Temple's inequality by Wick ordering in three dimensions

(a) A particle in three dimensions has H = −∇² + V with V = 2x²y² + y²z²/5 + 2z⁴ + x² − xz + y² + z² (ħ²/2m = 1). E₀ is its lowest energy. Enclose E₀ from the mean and variance of H in a Gaussian.
(b) As in (a), with V = 2x²y² + y²z²/5 + 2z⁴ + x² − xz + y² + 4z².

Bounds are rounded outwards (lower ones down, upper ones up), and energy variances are rounded up. Gaps and percentages come from the rounded numbers as printed.

(a) The ground state is unchanged by every reversal of coordinates that keeps V; let E₁ be the next such level. With V₀ = 16x²/25 + y² + 49z²/25,
  V − V₀ = 2(z² − 11/25)² + 2x²y² + y²z²/5 + (9/25)(x − 25z/18)² + 19z²/180 − 242/625
V₀'s first such excited state is the one that grows as x² times its Gaussian, at 4/5 + 1 + 7/5 + 8/5 + 8/5 = 32/5, so E₁ ≥ 32/5 − 242/625 > 6 = ρ. If E₁ ≥ ρ, then (H − E₀)(H − ρ) ≥ 0, so a state of mean energy η < ρ and variance σ² gives Temple's bounds η − σ²/(ρ − η) ≤ E₀ ≤ η.

If a Gaussian φ² gives x the variance α, the Wick powers :x²: = x² − α, :x³: = x³ − 3αx and :x⁴: = x⁴ − 6αx² + 3α² are orthogonal, with ⟨(:xⁿ:)²⟩ = n!αⁿ. Mixed powers are their products. In them, the constant term of Hφ/φ is η and the rest gives σ².

Take φ = e^(−x²/2 − y² − z²), with variances (1/2, 1/4, 1/4). Then
  Hφ/φ = 2x²y² + y²z²/5 + 2z⁴ − xz − 3y² − 3z² + 5
    = 2:x²y²: + (1/5):y²z²: + 2:z⁴: + (1/2):x²: − :xz: − (39/20):y²: + (1/20):z²: + 331/80
  σ² = 2²(1/16) + (1/5)²(1/64) + 2²(3/32) + (1/2)²(1/2) + (1/8) + (39/20)²(1/8) + (1/20)²(1/8) ≤ 1.36
with 35% of that from :y²:. So η = 331/80 and E₀ ≥ 331/80 − 1.36/(6 − 331/80) = 8123/2384 > 3.407.

Take φ = e^(−3x²/4 − 3y²/4 − z²), with variances (1/3, 1/3, 1/4). Then
  Hφ/φ = 2x²y² + y²z²/5 + 2z⁴ − 5x²/4 − xz − 5y²/4 − 3z² + 5
    = 2:x²y²: + (1/5):y²z²: + 2:z⁴: − (7/12):x²: − :xz: − (8/15):y²: + (1/15):z²: + 1451/360
  σ² = 2²(4/81) + (1/5)²(1/36) + 2²(3/32) + (7/12)²(2/9) + (1/12) + (8/15)²(2/9) + (1/15)²(1/8) ≤ 0.797
with 47% of that from :z⁴:. So η = 1451/360 and E₀ ≥ 1451/360 − 0.797/(6 − 1451/360) > 3.625.

So 3.625 ≤ E₀ ≤ 4.031, a gap of 10% of the zero-point energy. Numerically (uncertified) E₀ ≈ 3.9512. On the same scale the lower bounds 3.407 and 3.625 miss it by 14% and 8.3%, and the upper bounds 4.138 and 4.031 by 4.7% and 2.0%.

(b) With V₀ = 25x²/36 + y² + 4z²,
  V − V₀ = 2(z² − 9/44)² + 2x²y² + y²z²/5 + (11/36)(x − 18z/11)² − 81/968
V₀'s first such excited state is the one that grows as x² times its Gaussian, at 5/6 + 1 + 2 + 5/3 + 5/3 = 43/6, so E₁ ≥ 43/6 − 81/968 > 7 = ρ.

Take φ = e^(−x² − y²/2 − 3z²/2), with variances (1/4, 1/2, 1/6). Then
  Hφ/φ = 2x²y² + y²z²/5 + 2z⁴ − 3x² − xz − 5z² + 6
    = 2:x²y²: + (1/5):y²z²: + 2:z⁴: − 2:x²: − :xz: + (8/15):y²: − (29/10):z²: + 97/20
  σ² = 2²(1/16) + (1/5)²(1/36) + 2²(1/54) + 2²(1/8) + (1/24) + (8/15)²(1/2) + (29/10)²(1/18) ≤ 1.48
with 34% of that from :x²:. So η = 97/20 and E₀ ≥ 97/20 − 1.48/(7 − 97/20) = 3579/860 > 4.161.

Take φ = e^(−3x²/4 − 3y²/4 − 5z²/4), with variances (1/3, 1/3, 1/5). Then
  Hφ/φ = 2x²y² + y²z²/5 + 2z⁴ − 5x²/4 − xz − 5y²/4 − 9z²/4 + 11/2
    = 2:x²y²: + (1/5):y²z²: + 2:z⁴: − (7/12):x²: − :xz: − (163/300):y²: + (13/60):z²: + 4223/900
  σ² = 2²(4/81) + (1/5)²(4/225) + 2²(24/625) + (7/12)²(2/9) + (1/15) + (163/300)²(2/9) + (13/60)²(2/25) ≤ 0.564
with 35% of that from :x²y²:. So η = 4223/900 and E₀ ≥ 4223/900 − 0.564/(7 − 4223/900) > 4.447.

So 4.447 ≤ E₀ ≤ 4.693, a gap of 5.3% of the zero-point energy. Numerically (uncertified) E₀ ≈ 4.6284. On the same scale the lower bounds 4.161 and 4.447 miss it by 10% and 3.9%, and the upper bounds 4.850 and 4.693 by 4.8% and 1.4%.